Sharing the kinetic energy among the terms of the potential 2√r + r^(3/2) + 2r⁴ + r⁶ in four dimensions

In the continuum in four dimensions, H = −∇² + V(r) (ħ = 1, mass ½), with V(r) = 2√r + r^(3/2) + 2r⁴ + r⁶. Bound the lowest level E for ℓ = 0, ℓ = 2 and ℓ = 4 by splitting H into four one-term problems. Errors, in brackets, are relative to the kinetic energy.

Bounds are rounded outwards (lower ones down, upper ones up), and the scaled levels ε are rounded down. Errors come from the printed numbers.

Give each term a share x of T = −∇². The lowest level of a sum is at least the sum of the lowest levels, which by scaling are 2^(4/5) x^(1/5) ε for 2√r, x^(3/7) ε for r^(3/2), 2^(1/3) x^(2/3) ε for 2r⁴ and x^(3/4) ε for r⁶. Each ε is the level for coefficients of unit size. It depends on λ, where the centrifugal term is (λ² − ¼)/r². Validated node counts bound ε from below. The best shares make ⟨T⟩ equal in the pieces' own ground states. Next, λ²/r² can have its own shares y, so that a piece's kinetic part is proportional to x(−d²/dr² − 1/(4r²)) + yλ²/r², and its own λ is λ√(y/x). The best y make the pieces agree on ⟨1/r²⟩ too. Moments are uncertified, as is a piece's slack, which is its energy in the true state minus its lowest level. Errors are measured from the middle of the true level's interval.

For ℓ = 0, λ = 1, and the true level has 10.5283 < E < 10.5284, ⟨T⟩ ≈ 5.97 and ⟨1/r²⟩ ≈ 2.76. With ε = 2.08626, 3.49335, 5.39422 and 6.29849, equal shares give 2.753 + 1.928 + 2.697 + 2.227, or E ≥ 9.60 (16%), and ⟨T⟩ ≈ 2.20, 3.31, 7.19 and 6.68. Shares 0.0722, 0.0894, 0.4414 and 0.397 give 2.1473 + 1.2411 + 3.9400 + 3.1501, or E ≥ 10.478 (0.84%), with ⟨T⟩ ≈ 5.95, 5.95, 5.95 and 5.95, and ⟨1/r²⟩ ≈ 3.29, 3.06, 2.74 and 2.60. With both kinds of share:
term | x | y | own λ | ε | level | ⟨1/r²⟩ | share of slack
2√r | 0.049 | 0.1 | 1.4286 | 2.2717 | 2.1638 | 2.77 | 41%
r^(3/2) | 0.073 | 0.11 | 1.2275 | 3.84106 | 1.2511 | 2.76 | 28%
2r⁴ | 0.448 | 0.436 | 0.98652 | 5.34958 | 3.9462 | 2.76 | 4%
r⁶ | 0.43 | 0.354 | 0.90733 | 5.91902 | 3.1430 | 2.76 | 27%
This sums to E ≥ 10.504 (0.41%), so y removes 52% of the error. The radial function exp(−½(r/b)²) has ⟨H⟩ ≈ 2/b² + 2.26601√b + 1.60836b^(3/2) + 12b⁴ + 24b⁶. At b = 0.573 that is 6.091 + 1.715 + 0.698 + 1.294 + 0.849, so E ≤ 10.65 (2.0%). The radial function exp(−½(r/b)^2.4) has ⟨H⟩ ≈ 2.75087/b² + 2.11233√b + 1.28598b^(3/2) + 6.15491b⁴ + 8.22607b⁶. At b = 0.678 that is 5.9843 + 1.7393 + 0.7179 + 1.3006 + 0.7990, so E ≤ 10.542 (0.23%).

For ℓ = 2, λ = 3, and the true level has 22.8787 < E < 22.8788, ⟨T⟩ ≈ 14.4 and ⟨1/r²⟩ ≈ 1.13. With ε = 2.81186, 6.4089, 12.8431 and 16.0508, equal shares give 3.71 + 3.54 + 6.42 + 5.67, or E ≥ 19.3 (25%), and ⟨T⟩ ≈ 2.97, 6.07, 17.1 and 17.0. Shares 0.0347, 0.0551, 0.421 and 0.4892 give 2.4997 + 1.8504 + 9.0894 + 9.3888, or E ≥ 22.828 (0.35%), with ⟨T⟩ ≈ 14.4, 14.4, 14.4 and 14.4, and ⟨1/r²⟩ ≈ 1.26, 1.22, 1.14 and 1.11. With both kinds of share:
term | x | y | own λ | ε | level | ⟨1/r²⟩
2√r | 0.018 | 0.0421 | 4.5880 | 3.23358 | 2.5209 | 1.13
r^(3/2) | 0.037 | 0.0633 | 3.9239 | 7.67743 | 1.8689 | 1.13
2r⁴ | 0.4 | 0.428 | 3.1032 | 13.2662 | 9.0740 | 1.13
r⁶ | 0.545 | 0.4666 | 2.7758 | 14.8221 | 9.4017 | 1.13
This sums to E ≥ 22.865 (0.095%), so y removes 73% of the error. The radial function r² exp(−½(r/b)^2.5) has ⟨H⟩ ≈ 6.53378/b² + 2.45978√b + 1.93657b^(3/2) + 14.7179b⁴ + 25.3939b⁶. At b = 0.673 that is 14.4256 + 2.0179 + 1.0692 + 3.0193 + 2.3595, so E ≤ 22.892 (0.092%).

For ℓ = 4, λ = 5, and the true level has 37.60173 < E < 37.60174, ⟨T⟩ ≈ 24.7 and ⟨1/r²⟩ ≈ 0.789. With ε = 3.33036, 9.1124, 21.59 and 28.3157, equal shares give 4.39 + 5.03 + 10.80 + 10.01, or E ≥ 30.2 (30%), and ⟨T⟩ ≈ 3.52, 8.62, 28.8 and 30.0. Shares 0.0218, 0.0396, 0.394 and 0.5446 give 2.6978 + 2.2837 + 14.6193 + 17.9509, or E ≥ 37.551 (0.21%), with ⟨T⟩ ≈ 24.8, 24.7, 24.7 and 24.7, and ⟨1/r²⟩ ≈ 0.854, 0.832, 0.798 and 0.778. With both kinds of share:
term | x | y | own λ | ε | level | ⟨1/r²⟩
2√r | 0.0098 | 0.025 | 7.9860 | 3.93266 | 2.71491 | 0.790
r^(3/2) | 0.024 | 0.0439 | 6.7623 | 11.3861 | 2.30239 | 0.790
2r⁴ | 0.36 | 0.402 | 5.2836 | 22.916 | 14.61113 | 0.789
r⁶ | 0.6062 | 0.5291 | 4.6712 | 26.1479 | 17.96382 | 0.789
This sums to E ≥ 37.5922 (0.039%), so y removes 81% of the error. The radial function r⁴ exp(−½(r/b)^2.6) has ⟨H⟩ ≈ 11.4304/b² + 2.63816√b + 2.35395b^(3/2) + 22.8651b⁴ + 45.6049b⁶. At b = 0.68 that is 24.7197 + 2.1755 + 1.3200 + 4.8889 + 4.5088, so E ≤ 37.613 (0.046%).